Four estimates tested against bounds for the transverse-field Ising model on a wheel with five spokes

The bonds ⟨ij⟩ are 1–2, 1–5, 1–6, 2–3, 2–6, 3–4, 3–6, 4–5, 4–6, 5–6. With Pauli matrices, H = Σ J ZᵢZⱼ − Σ h Xᵢ. On which side of the lowest eigenvalue E₀ do the usual estimates from three moments of a state φ fall?
  (a) J = 1; h = 3; φ is built from a configuration of lowest energy
  (b) J = −1; h = 3; φ is spread over all configurations

Bounds are rounded outwards (lower ones down, upper ones up), while estimates and Ritz values are rounded to the nearest. Percentages come from the rounded numbers as printed.

(a) No off-diagonal element is positive, so by Perron–Frobenius some ground state is nonnegative and has every symmetry. Up to the site permutations (1 2 3 4 5) and (1 2)(3 5), and flipping all spins, the amplitudes (with their weights) are ψ₁ on ↑↑↑↑↑↑ (2), ψ₂ on ↓↑↑↑↑↑ (10), ψ₃ on ↑↑↑↑↑↓ (2), ψ₄ on ↓↓↑↑↑↑ (10), ψ₅ on ↓↑↓↑↑↑ (10), ψ₆ on ↓↑↑↑↑↓ (10), ψ₇ on ↓↓↓↑↑↑ (10), ψ₈ on ↓↓↑↓↑↑ (10). The weight w counts the configurations that share an amplitude. H is symmetric for the squared norm Σ wψ², and ⟨H⟩ = Σ wψ(Hψ)/Σ wψ². On the amplitudes, H acts as
  (Hψ)₁ = 10ψ₁ − 15ψ₂ − 3ψ₃
  (Hψ)₂ = −3ψ₁ + 4ψ₂ − 6ψ₄ − 6ψ₅ − 3ψ₆
  (Hψ)₃ = −3ψ₁ − 15ψ₆
  (Hψ)₄ = −6ψ₂ + 2ψ₄ − 9ψ₇ − 3ψ₈
  (Hψ)₅ = −6ψ₂ − 2ψ₅ − 3ψ₇ − 9ψ₈
  (Hψ)₆ = −3ψ₂ − 3ψ₃ − 2ψ₆ − 6ψ₇ − 6ψ₈
  (Hψ)₇ = −9ψ₄ − 3ψ₅ − 6ψ₆
  (Hψ)₈ = −3ψ₄ − 9ψ₅ − 6ψ₆ − 4ψ₈

φ = (0, 0, 0, 0, 0, 0, 0, 1) has Hφ = (0, 0, 0, −3, −9, −6, 0, −4) and H²φ = (0, 90, 90, 6, 54, 36, 90, 142). Its means of H, H² and H³ are −40/10, 1420/10, −12880/10, so its energy is η = −4, with variance σ² = 126 and third central moment κ = 288. In the span of φ and Hφ, the Ritz values are η + y ± √(y² + σ²) with y = κ/(2σ²), here −20/7 ± √(64/49 + 126) ≈ −14.140, 8.426, and φ's squared overlap with the lower state is p = [1 + y/√(y² + σ²)]/2 ≈ 0.551.

For any positive ψ, the lowest level is a weighted average of the entry-by-entry ratios Hψ/ψ, as the overlap of ψ with that nonnegative ground state shows. So the least ratio is a lower bound (Barta), while ⟨H⟩ is an upper bound. ψ = (22, 33, 44, 37, 51, 50, 42, 59) gives Hψ = (−407, −612, −816, −679, −957, −937, −786, −1106), with ratios of about −18.5, −18.55, −18.55, −18.35, −18.76, −18.74, −18.71, −18.75. The least gives E₀ ≥ −319/17 ≥ −18.7648, and ⟨H⟩ = (−17908 − 201960 − 71808 − 251230 − 488070 − 468500 − 330120 − 652540)/(968 + 10890 + 3872 + 13690 + 26010 + 25000 + 17640 + 34810) ≤ −18.6795.

Hence −18.7648 ≤ E₀ ≤ −18.6795, a gap of 0.58% of the trial energy's depth below the best unsymmetrized configuration (at −4). Numerically (uncertified) E₀ ≈ −18.6805, so the lower bound has 99% of the slack.

Set against that enclosure, the estimates from φ (with the Ritz values and p unrounded) are
  Weinstein, η − σ: −15.225, above E₀
  Temple, η − σ²/(β − η) with the upper Ritz value for β: −14.140, above E₀
  Davidson, which multiplies the lower Ritz value's gain on η by 2 − p: −18.697, undecided
  connected moments, η − σ⁴/κ: −59.125, below E₀
Temple's formula has returned the lower Ritz value, an upper bound: it needs a β that is at most the second level. Weinstein's interval η ± σ always holds some level, but here not the lowest.

(b) Now
  (Hψ)₁ = −10ψ₁ − 15ψ₂ − 3ψ₃
  (Hψ)₂ = −3ψ₁ − 4ψ₂ − 6ψ₄ − 6ψ₅ − 3ψ₆
  (Hψ)₃ = −3ψ₁ − 15ψ₆
  (Hψ)₄ = −6ψ₂ − 2ψ₄ − 9ψ₇ − 3ψ₈
  (Hψ)₅ = −6ψ₂ + 2ψ₅ − 3ψ₇ − 9ψ₈
  (Hψ)₆ = −3ψ₂ − 3ψ₃ + 2ψ₆ − 6ψ₇ − 6ψ₈
  (Hψ)₇ = −9ψ₄ − 3ψ₅ − 6ψ₆
  (Hψ)₈ = −3ψ₄ − 9ψ₅ − 6ψ₆ + 4ψ₈

φ = (1, 1, 1, 1, 1, 1, 1, 1) has Hφ = (−28, −22, −18, −20, −16, −16, −18, −14) and H²φ = (664, 436, 324, 376, 280, 280, 324, 244). Its means of H, H² and H³ are −1152/64, 21376/64, −402048/64, so η = −18, with σ² = 10 and κ = 90. The Ritz values are −27/2 ± √(81/4 + 10) ≈ −19.000, −8.000, and p ≈ 0.909.

ψ = (56, 30, 22, 23, 17, 17, 19, 14) gives Hψ = (−1076, −579, −423, −439, −329, −320, −360, −268), with ratios of about −19.21, −19.3, −19.23, −19.09, −19.35, −18.82, −18.95, −19.14. The least gives E₀ ≥ −329/17 ≥ −19.3530, and ⟨H⟩ = (−120512 − 173700 − 18612 − 100970 − 55930 − 54400 − 68400 − 37520)/(6272 + 9000 + 968 + 5290 + 2890 + 2890 + 3610 + 1960) ≤ −19.1619.

Hence −19.3530 ≤ E₀ ≤ −19.1619, a gap of 2.1% of the trial energy's depth below the best unsymmetrized configuration (at −10). Numerically E₀ ≈ −19.1639, so the lower bound has 99% of the slack.

Set against that enclosure, the estimates from φ (with the Ritz values and p unrounded) are
  Weinstein: −21.162, below E₀
  Temple: −19.000, above E₀
  Davidson: −19.091, above E₀
  connected moments: −19.111, above E₀